A moment bootstrap for the extended Hubbard model on the Lieb ladder at n = 1/2

Spin-½ electrons move on an infinite one-dimensional lattice with sites A, B, C, D and E in each cell. Each cell's bonds, with the far end's cell offset in brackets, are of two types:
  α: A–C, B–D, C–A(1), D–B(1)
  β: A–E, B–E
Coordination numbers are 3 for A and B, and 2 for C, D and E.

  H = Σ_bonds [−t T_ij + V n_i n_j] + Σ_sites U d_i,

with T_ij = Σ_σ (c†_iσ c_jσ + h.c.), n_i = n_i↑ + n_i↓ and d_i = n_i↑ n_i↓. Here t = 1, V = 1.5 and U = 1. There are n = 1/2 electrons per site, or 5/2 per cell, and e is the ground-state energy per site. Which families of operators raise the lower bound on e most?

Bounds on e are rounded outwards (lower ones down, upper ones up), and a tiny safety margin can shift even round values. Gaps and percentages come from the rounded bounds.

For any operators O_a, the matrix ⟨O_a† O_b⟩ is positive semidefinite. The expectation values (moments) of a ground state averaged over the symmetries of H obey this. So the least energy of all symmetric moments that do, and that have the given density, is a lower bound, which a sum of squares certifies. Sites are named by position, so B1 is site B of cell 1. The equations of motion
  [c↑(A1), H] = −[c↑(C0) + c↑(C1) + c↑(E1)] + n↓(A1) c↑(A1) + 1.5 [n(C0) + n(C1) + n(E1)] c↑(A1),
  [c↑(C0), H] = −[c↑(A0) + c↑(A1)] + n↓(C0) c↑(C0) + 1.5 [n(A0) + n(A1)] c↑(C0),
  [c↑(E0), H] = −[c↑(A0) + c↑(B0)] + n↓(E0) c↑(E0) + 1.5 [n(A0) + n(B0)] c↑(E0)
suggest which O to try.

Positive density matrices on single bonds, kept throughout, give e ≥ −1.2004. At that optimum the amplitudes g = ⟨c†_i↑ c_j↑⟩ around site A have Σg² = 3 × 0.251² ≈ 0.189, within Pauli's limit ⟨n↑⟩(1 − ⟨n↑⟩) = 0.257 × 0.743 ≈ 0.191. Operators are taken from windows: those of radius 0 to 4, counted in bonds, around the site C0 hold 1, 3, 7, 11 and 18 sites. Taking as O every c_i and c†_i in the largest window gives −0.9982. That optimum has Σg² = 2 × 0.216² + 0.198² ≈ 0.133. The site is empty, spin up, spin down or doubly occupied with probabilities 0.451, 0.262, 0.262 and 0.025, for which Cauchy–Schwarz allows 0.262(√0.451 + √0.025)² ≈ 0.180. Adding b_iσ = (2n_i,−σ − 1)c_iσ gives −0.9286. With windows of radius 0, 1, 2, 3 and 4 this bound is −1.2004, −1.2001, −0.9899, −0.9387 and −0.9286.

Upper bounds come from trial states. Uncorrelated sites, filled at random so as to minimize just the on-site terms, have energy 0.45. A Hartree–Fock state with no appreciable local spins and about equal densities on equivalent sites gives e ≤ −0.6243. Matrix-product states of bond dimension 16, 40 and 100 give e ≤ −0.6186, −0.6478 and −0.6604. A gap is the distance from a lower bound to −0.6604, relative to the energy 0.45 + 0.6604 = 1.1104 gained over the uncorrelated sites.

Each round now tries every remaining family and keeps the best. One-site operators fill the window of radius 3, and the others that of radius 2, which has 6 bonds. Here a pair i, j is a bond; a triple i, j, k is any three connected sites; ñ_i = n_i − 1; S is the spin. Adjoints and all spin components are included. The 3-site ρ is the density matrix of the sites A0 B0 E0, A0 C0 E0, A0 C0 A1 and C0 A1 C1. A ground state also has ⟨[H, O]⟩ = 0, which is tried for number-conserving O of low degree whose equation needs no new moments. Trials above a size limit were skipped. Each entry is the rise of the rounded lower bound, in percent of the distance 0.2682 from −0.9286 to the upper bound, and 0 stands for anything under 0.05.
family | new moments at first | round 1 | round 2 | round 3 | round 4 | round 5 | round 6
{n_i, n_i², S_i, c†_i c_j} | 165 | 44.5 | 5.5 | 2.1 | 0.5 | 0.5 | 0.6
{c_i c_i, c_i c_j} | 53 | 25.0 | 0 | 0 | 0.1 | 0 | 0
ñ_i c_j | 158 | 46.5 | 6.3 | 3.7 | 4.0 | kept | kept
S_i c_j | 176 | 36.5 | 11.3 | 3.2 | 2.9 | 1.1 | kept
c†_i c_j c_j | 157 | 0.1 | 1.4 | 1.0 | 1.0 | 0.6 | not tried
S_i S_j | 21 | 0 | 0 | 0 | 0 | 0 | 0
ñ_i ñ_j | 11 | 0 | 0 | 0 | 0 | 0 | 0
S_i b_j | 176 | 22.0 | 7.4 | 2.7 | 1.5 | 0.5 | not tried
ñ_i b_j | 158 | 47.0 | kept | kept | kept | kept | kept
c†_i c_j c_k | 761 | 10.6 | 10.3 | 2.9 | not tried | not tried | not tried
ñ_i ñ_j c_k | 471 | 0 | 2.0 | 4.5 | kept | kept | kept
c_i c_j c_k | 91 | 0 | 0 | 0 | 0 | 0 | 0
3-site ρ | 215 | 46.9 | 16.5 | kept | kept | kept | kept
⟨[H, O]⟩ = 0 | 0 | no equations | no equations | 0.7 | 0.3 | 0.3 | 0.2
Once 3-site ρ is in, the gain from ñ_i ñ_j c_k grows from 2.0% to 4.5%. Once ñ_i b_j is in, the gain from ñ_i ñ_j c_k grows from 0% to 2.0%. Most of what ñ_i c_j offered in round 1 is also supplied by ñ_i b_j. Most of what {n_i, n_i², S_i, c†_i c_j} offered in round 1 is also supplied by ñ_i b_j.

In the ladder each row adds to those above it. The last columns are some uncertified means at one optimum. Sums and limits use their unrounded values.
added | moments | largest matrix | seconds for this solve alone | lower bound | gap | d_i on A and B | T_ij on α | n_i n_j on α | T_ij on β | n_i n_j on β | Σg² | its Cauchy–Schwarz limit
bonds only | 26 | 4 | <0.1 | −1.2004 | 49% | 0.002 | 1.004 | 0.002 | 1.004 | 0.002 | 0.189 | 0.140
c_i | 56 | 18 | <0.1 | −0.9982 | 30% | 0.025 | 0.865 | 0.000 | 0.791 | 0.000 | 0.133 | 0.180
b_i | 129 | 36 | <0.1 | −0.9286 | 24% | 0.012 | 0.796 | 0.010 | 0.796 | 0.010 | 0.119 | 0.163
ñ_i b_j | 287 | 48 | 0.2 | −0.8026 | 13% | 0.070 | 0.801 | 0.063 | 0.802 | 0.061 | 0.120 | 0.205
3-site ρ | 470 | 48 | 0.4 | −0.7584 | 8.8% | 0.064 | 0.820 | 0.095 | 0.800 | 0.088 | 0.124 | 0.201
ñ_i ñ_j c_k | 932 | 69 | 1 | −0.7464 | 7.7% | 0.078 | 0.822 | 0.101 | 0.794 | 0.090 | 0.124 | 0.205
ñ_i c_j | 1078 | 81 | 2 | −0.7356 | 6.8% | 0.087 | 0.820 | 0.106 | 0.801 | 0.095 | 0.124 | 0.206
S_i c_j | 1348 | 93 | 3 | −0.7326 | 6.5% | 0.092 | 0.824 | 0.109 | 0.796 | 0.094 | 0.124 | 0.205
{n_i, n_i², S_i, c†_i c_j} | 1466 | 93 | 3 | −0.7310 | 6.4% | 0.091 | 0.820 | 0.108 | 0.797 | 0.097 | 0.124 | 0.205

From the bound −0.7310 after round 6, leaving out c_i costs 0.0766; 3-site ρ costs 0.0108; ñ_i ñ_j c_k costs 0.0070; ñ_i c_j costs 0.0059; b_i costs 0.0058; S_i c_j costs 0.0033; {n_i, n_i², S_i, c†_i c_j} costs 0.0016; ñ_i b_j costs 0.0013.

The gap 0.0706 of the best bound splits among the terms of H by the difference of their uncertified means:
term | coefficient per site | mean in the bound | in the best trial state | part of the gap
d_i on A and B | 0.4 | 0.09142 | 0.09237 | 0.0004
d_i on C and D | 0.4 | 0.03887 | 0.04985 | 0.0044
d_i on E | 0.2 | 0.02499 | 0.02802 | 0.0006
T_ij on α bonds | −0.8 | 0.82026 | 0.83865 | −0.0147
n_i n_j on α bonds | 1.2 | 0.10759 | 0.13630 | 0.0345
T_ij on β bonds | −0.4 | 0.79734 | 0.70492 | 0.0370
n_i n_j on β bonds | 0.6 | 0.09669 | 0.11064 | 0.0084

Result: −0.7310 ≤ e ≤ −0.6604, a gap of 6.4%. The best mean-field energy found, −0.6243, is too high by 0.0361 to 0.1067.